Closed-form bounds for a C₂₀H₁₄ hydrocarbon with four hexagons in the Hubbard model

The molecule is C₂₀H₁₄, with the SMILES c1ccc(-c2c3ccccc3cc3ccccc23)cc1. Its 20 carbons, numbered in that order, have one π orbital each, and the 23 bonds are 1–2–…–18, 19–20, 1–20, 4–19, 5–18, 6–11 and 13–18. The Hamiltonian is H = −t Σ hᵢⱼ + U Σ nᵢ↑nᵢ↓, where hᵢⱼ = Σσ (c†ᵢσ cⱼσ + h.c.) hops along a bond. Here t = 1 and U = 2, so energies are in units of t.

We bracket E₀, the lowest energy of this finite lattice model with 20 π electrons, from the bond graph and its spectrum. Working figures are rounded, while bounds come from interval arithmetic.

Bounds are rounded outwards (lower ones down, upper ones up), and working figures to the nearest. Gaps and percentages come from the printed bounds.

The graph is bipartite, with the 10 atoms 1, 3, 5, 7, 9, 11, 13, 15, 17 and 19 on one sublattice and 10 on the other, so by Lieb's theorem the ground state has spin 0. Its adjacency matrix A has no zero eigenvalues, and the eigenvalues are ±x, where y = x² solves y¹⁰ − 23y⁹ + 221y⁸ − … + 64 = 0. So x = 2.5037, 2.0671, 2, 1.5266, 1.4142, 1 (four times) and 0.3580. Dropping the repulsion gives E₀ ≥ −2Σx ≥ −27.740.

At half filling the repulsion equals Σ(nᵢ − 1)². Give each atom all of its repulsion and half of each hop. Its d neighbours act as one orbital with hopping √d/2, so that star's lowest energy is 0.5 − √(0.25 + d). With 14 of degree 2 and six of degree 3, E₀ ≥ −14×1.0000 − 6×1.3028 = −21.8168.

Langer and Mattis's bound splits H − 10 by spin, into two copies of Tσ + 0.5Σsᵢ(nᵢσ − ½), where Tσ is one spin's hopping and sᵢ = 2nᵢ,−σ − 1 = ±1 is conserved. With s the diagonal matrix of those signs, each is at least −½tr√(A² + 0.25 − 0.5(As + sA)). Changing sign on one sublattice reverses only the last term, so by concavity it can be dropped:
E₀ ≥ 10 − tr√(A² + 0.25) ≈ 10 − 2(2.5531 + 2.1267 + 2.0616 + 1.6064 + 1.5000 + 4×1.1180 + 0.6150) = −19.8696, and the certified bound is E₀ ≥ −19.870.

Counting closed walks avoids the eigenvalues. From tr A² = 46, Jensen's inequality gives E₀ ≥ 10 − 20√(23/10 + 0.25) ≥ −21.938. The graph has 23 bonds, 32 two-bond paths, 46 three-bond paths, six three-armed stars and four 6-cycles, so tr A⁴ = 2×23 + 4×32 = 174 and tr A⁶ = 2×23 + 12×32 + 6×46 + 12×6 + 12×4 = 826. The Gauss rule with these moments of y = x² has nodes at the roots of 341y² − 2129y + 1930, 1.1005 and 5.1429, with weights 14.0654 and 5.9346. It can only overestimate √(y + 0.25), whose fourth derivative is negative, so E₀ ≥ −20.128, which recovers 88% of the 2.068 that Jensen lost.

From above, the free determinant has double occupancy 1/4 on each atom, so E₀ ≤ 10 − 2Σx ≤ −17.739.

The free determinant Φ can also be mixed with Σ(nᵢ↑ − ½)(nᵢ↓ − ½)Φ. Φ's bond orders pᵢⱼ = (sign A)ᵢⱼ are 0.657 (1–2), 0.680 (2–3), 0.605 (3–4), 0.407 (4–5), 0.553 (5–6), 0.552 (6–7), 0.493 (6–11), 0.729 (7–8), 0.591 (8–9), 0.735 (9–10), 0.537 (10–11) and 0.599 (11–12) up to symmetry. Before rounding, they have Σp⁴ = 3.5071 over all pairs and Σp³ = 5.3433 over bonds. By Wick's theorem the new state has norm² v = (20 + 2×3.5071)/16 = 1.6884, and lies (27.7392 + 2×5.3433)/(4v) = 5.6897 above Φ. This two-state mixture has about −17.7392 + 2.84485 − √(2.84485² + 4v), and gives E₀ ≤ −18.747.

With the two-state mixture, −19.870 ≤ E₀ ≤ −18.747, a gap of 6.0% of that state's binding energy from separate atoms. Redoing the closed-form constructions at other U gives:

U | E₀ ≥ | ≤ free determinant | ≤ two-state mixture | gap to the best of these
0.25 | −26.527 | −26.489 | −26.507 | 0.075%
0.5 | −25.387 | −25.239 | −25.312 | 0.30%
1 | −23.314 | −22.739 | −23.021 | 1.3%
3 | −17.163 | −12.739 | −14.720 | 17%
4 | −15.009 | −7.739 | −10.819 | 39%